Ground-state bootstrap of coupled anharmonic modes

On the whole of ℝ², with ħ = 1, H = 0.25p_x² + 0.5p_y² + V and
  V = −0.5x² + 0.25x⁴ + 2y² + 0.1x²y + 0.1xy.
Bound the ground energy E₀ on both sides.

Bounds, including derived ones, are rounded outwards (lower ones down, upper ones up). Widths, growth factors and percentages come from the printed numbers, and keep two significant digits.

The partial derivatives of V are
  V_x = x³ + 0.2xy − x + 0.1y
  V_y = 0.1x² + 0.1x + 4y
Stationarity, ⟨[H, O]⟩ = 0, gives
  O = xp_x: ⟨p_x²⟩ = 2⟨x⁴⟩ + 0.4⟨x²y⟩ − 2⟨x²⟩ + 0.2⟨xy⟩
  O = yp_y: ⟨p_y²⟩ = 0.1⟨x²y⟩ + 0.1⟨xy⟩ + 4⟨y²⟩
  O = p_x: ⟨x³⟩ + 0.2⟨xy⟩ − ⟨x⟩ + 0.1⟨y⟩ = 0
  O = p_y: 0.1⟨x²⟩ + 0.1⟨x⟩ + 4⟨y⟩ = 0
So E₀ = ⟨ε⟩, with ε = 0.75x⁴ + 0.25x²y − x² + 0.2xy + 4y².

Every state has ⟨O†O⟩ ≥ 0, and the ground state also has ⟨O†[H, O]⟩ ≥ 0, as O cannot lower its energy. For O = ∂_x + W, with a polynomial W, these are ⟨P⟩ ≥ 0 and ⟨N⟩ ≥ 0, where
  P = 2xV_x + W² − W_x, N = ½V_xx − 2WV_x + 0.25W_x² + 0.5W_y², and likewise in the other variables, with their own ⟨p²⟩ from above as the first term of P.

From below:
  O = ∂_x − 0.01 + 0.43x + 0.04y: P₁ = 2x⁴ + 0.4x²y − 1.8151x² + 0.2344xy + 0.0016y² − 0.0086x − 0.0008y − 0.4299
  O = ∂_y + 0.04x + 1.9y + 0.05x²: P₂ = 0.0025x⁴ + 0.004x³ + 0.29x²y + 0.0016x² + 0.252xy + 7.61y² − 1.9
  ε − 0.25P₁ − 0.5P₂ = 0.24875x⁴ − 0.002x³ + 0.005x²y − 0.547025x² + 0.0154xy + 0.1946y² + 0.00215x + 0.0002y + 1.057475
This equals 0.75 + vᵀGv, where the positive pivots of G's Gaussian elimination show that it is a sum of squares:
  v = (y, x², x, 1), G = [0.1946, 0.0025, 0.0077, 0.0001; 0.0025, 0.24875, −0.001, −0.274; 0.0077, −0.001, 0.000975, 0.001075; 0.0001, −0.274, 0.001075, 0.307475], pivots ≈ 0.19, 0.25, 6.7×10⁻⁴, 0.0056
Hence E₀ ≥ 0.75.

From above:
  O = ∂_x + 2.2x: N₃ = −4.4x⁴ − 0.88x²y + 5.9x² − 0.44xy + 0.1y + 0.71
  O = ∂_y + 2y: N₄ = −0.4x²y − 0.4xy − 16y² + 4
  −ε − 0.172N₃ − 0.252N₄ + 0.003V_y = 0.0068x⁴ + 0.00216x²y − 0.0145x² − 0.02352xy + 0.032y² + 0.0003x − 0.0052y − 1.13012
This equals −1.148 + vᵀGv:
  v = (y, x², x, 1), G = [0.032, 0.00108, −0.01176, −0.0026; 0.00108, 0.0068, 0, −0.01; −0.01176, 0, 0.0055, 0.00015; −0.0026, −0.01, 0.00015, 0.01788], pivots ≈ 0.032, 0.0068, 0.0012, 0.0031
Hence E₀ ≤ 1.148.

Give weight 1 to x and weight 2 to y and each momentum. Both conditions, for all O up to a total weight, and stationarity, for products of two such O, form a semidefinite program in the moments. Its least and greatest ⟨H⟩ bound E₀, and its duals are checked exactly. The width between the bounds is relative to the zero-point energy, E₀ − min V ≈ 1.29.

constraints | free moments | lower | upper | width | seconds
⟨V⟩ with position moments only | 8 | −0.2551 | none | — | 0.01
weight 2, without ⟨O†[H, O]⟩ ≥ 0 | 6 | 0.80 | none | — | 0.02
weight 2 (6 operators) | 7 | 0.80 | 1.127 | 0.25 | 0.04
weight 3 (10 operators) | 15 | 1.0254 | 1.098 | 0.056 | 0.05
weight 4 (20 operators) | 24 | 1.0329545 | 1.033010 | 4.3×10⁻⁵ | 0.1
weight 5 (30 operators) | 42 | 1.03296398 | 1.03296403 | 3.9×10⁻⁸ | 0.5

Trial states give E₀ ≤ 1.0340 (Hartree product) and E₀ ≤ 1.03296399 (44 oscillator states a variable). The bootstrap's upper bound passes the first at weight 4.

With constraints left out at weight 4, each bound's distance from the opposite end of the best interval, [1.03296398, 1.03296399], grows by the factor in brackets:

restriction | lower | upper
momenta appear in no product | 1.0234 (×1000) | 1.127 (×2000)
no O above weight 2 mixes variables | 1.03247 (×52) | 1.044 (×240)
⟨O†[H, O]⟩ ≥ 0 only to weight 3, stationarity kept | 1.0297 (×340) | 1.098 (×1400)
⟨O†O⟩ only to weight 3 | 1.03220 (×81) | 1.0390 (×130)
no O of weight 4 acts on y | 1.032904 (×6.3) | 1.0408 (×170)

The same constraints bound other means. The further columns are uncertified.

mean of | certified at weight 4 | a loose optimum at weight 2, without ⟨O†[H, O]⟩ ≥ 0 | Hartree product state
x | [0.00867, 0.00901] | 0.0034 | 0.0047
y | [−0.01541, −0.01538] | −0.028 | −0.015
x² | [0.60689, 0.60712] | 1.11 | 0.61
y² | [0.25068, 0.25069] | 0.25 | 0.25
xy | [−0.01292, −0.01290] | −0.025 | 0 within 10⁻⁴
x⁴ | [0.85861, 0.85897] | 1.23 | 0.85
p_x² | [0.49400, 0.49428] | 0.23 | 0.49

The covariance of x and y is in [−0.01279, −0.01276], so they are anticorrelated. A Gaussian with variances 0.5 and 0.25, centred at (0, −0.01), gives E₀ ≤ 1.0622, above the best upper bound by 2.3% of the zero-point energy. The harmonic approximation min V + ½Σω, with min V ≈ −0.255 and ω ≈ 1.00, 2.00, gives 1.245, which is provably too high.